Lower bounds from spin-reflection positivity for an 11-site piece of the triangular lattice in the attractive Hubbard model

The sites, with one orbital each, lie on a triangular grid:

   1   2   3   4
 5       6       7
   8   9  10  11

The 14 nearest-neighbour bonds are 1–2–3–4, 8–9–10–11, 1–5, 2–6, 3–6, 4–7, 5–8, 6–9, 6–10 and 7–11. The Hamiltonian is H = −t Σ hᵢⱼ + U Σ nᵢ↑nᵢ↓, where hᵢⱼ = Σσ (c†ᵢσ cⱼσ + h.c.) hops along a bond. Here t = 1 and U = −6, so energies are in units of t.

E(N) is the lowest energy of this finite lattice model with N electrons. We certify E(6) and its even neighbours.

Bounds are rounded outwards (lower ones down, upper ones up), unless marked ≈. Differences and percentages come from the printed numbers, and errors marked < are rounded up.

Every multiplet of 6 electrons has a state with three of each spin. Its amplitudes form a 165×165 matrix W, indexed by the up and down occupations a and b. H acts as L(W) = TW + WT + D∘W, where T is the one-body operator for three spinless fermions, ∘ multiplies entries and D(a, b) = −6a·b. So D is minus a Gram matrix.

Replacing a Hermitian W by |W| can't raise that term and changes no other, so some lowest state has W₀ ⪰ 0 (Lieb). If W ≻ 0 and L(W) ⪰ eW, then E(6) tr(W₀W) = tr(W₀L(W)) ≥ e tr(W₀W). This matrix form of Barta's bound needs only 165×165 factorizations for 27,225 amplitudes. The one-electron levels are −2.861, −1.618 (twice), −1.254, −0.618, 0.618 (twice), 1.115, 1.618 and 2 (twice). W = 1 has L(W) = 2T − 18, so the lowest three give e ≈ 2×(−6.097) − 18 = −30.194. The best determinant found gives −20.91955 and a converged Lanczos vector −22.45303. Errors below are measured from the latter, as shares of the correlation energy between the two, 1.53348.

The matrix exp(−βT) is a number-projected BCS state, and multiplying its entries by exp(−gD), a Gutzwiller factor, keeps it positive. With tr W² = 1 and δ = 10⁻⁷ added to the diagonal, the largest e and the Rayleigh quotient bracket E(6) (a dash is below −100):

β | g = 0 | g = 0.05 | g = 0.1 | g = 0.2 | g = 0.3
0.15 | [−25.9, −20.8] | [−26.8, −20.2] | [−27.6, −19.7] | [−28.7, −19.0] | [−29.3, −18.5]
0.3 | [−24.7, −21.93] | [−24.5, −21.61] | [−25.5, −21.0] | [−27.3, −19.9] | [−28.5, −19.1]
0.4 | [−37, −21.94] | [−23.34, −22.01] | [−24.5, −21.63] | [−26.5, −20.4] | [−27.9, −19.4]
0.7 | [–, −20.7] | [−36, −21.94] | [−23.29, −22.28] | [−24.9, −21.47] | [−26.7, −20.2]
1.5 | [–, −18.8] | [−57, −20.6] | [−33, −21.85] | [−26.3, −22.07] | [−25.8, −20.9]
3 | [–, −18.0] | [−67, −19.9] | [−44, −21.2] | [−32.1, −21.91] | [−28.2, −21.0]

The best lower bound here, at β = 0.7 and g = 0.1, errs by 55%, and the best upper bound, at the same point, by 11%. Lanczos vectors grown from W = 1 needn't be positive, so δ is tuned for their lower bounds.

steps | least eigenvalue of W | δ | E(6) ≥ | error | E(6) ≤ | error
4 | −0.004 | 0.03 | −23.90 | 94% | −22.067 | 25%
8 | −0.005 | 0.03 | −23.58 | 73% | −22.417 | 2.3%
12 | 0.003 | 0.003 | −23.03 | 38% | −22.4482 | 0.31%
16 | 0.002 | 0.001 | −22.61 | 10% | −22.45273 | 0.020%
24 | 0.002 | 10⁻⁴ | −22.4605 | 0.49% | −22.45303 | <0.0007%
32 | 0.002 | 10⁻⁵ | −22.4544 | 0.089% | −22.45303 | <0.0007%

After 88 Lanczos steps, W's eigenvalues begin 0.443, 0.373, 0.328, 0.242 and 0.198. With δ = 10⁻⁷ it proves −22.45305 ≤ E(6) ≤ −22.45303, in 0.09 s. Other sectors go the same way.

N | size of W | free electrons | E(N) ≥ | E(N) ≤ | E(N) − E(N − 2)
2 | 11 | −5.722 | −8.1989 | −8.1988 | –
4 | 55 | −8.958 | −15.4368 | −15.4367 | [−7.2380, −7.2378]
6 | 165 | −12.194 | −22.4531 | −22.4530 | [−7.0164, −7.0162]
8 | 330 | −14.702 | −29.3059 | −29.3058 | [−6.8529, −6.8527]
10 | 462 | −15.938 | −35.6816 | −35.6815 | [−6.3758, −6.3756]

So at N = 6 the next pair costs 0.1633 to 0.1637 more than the last, against 0.728 for free electrons.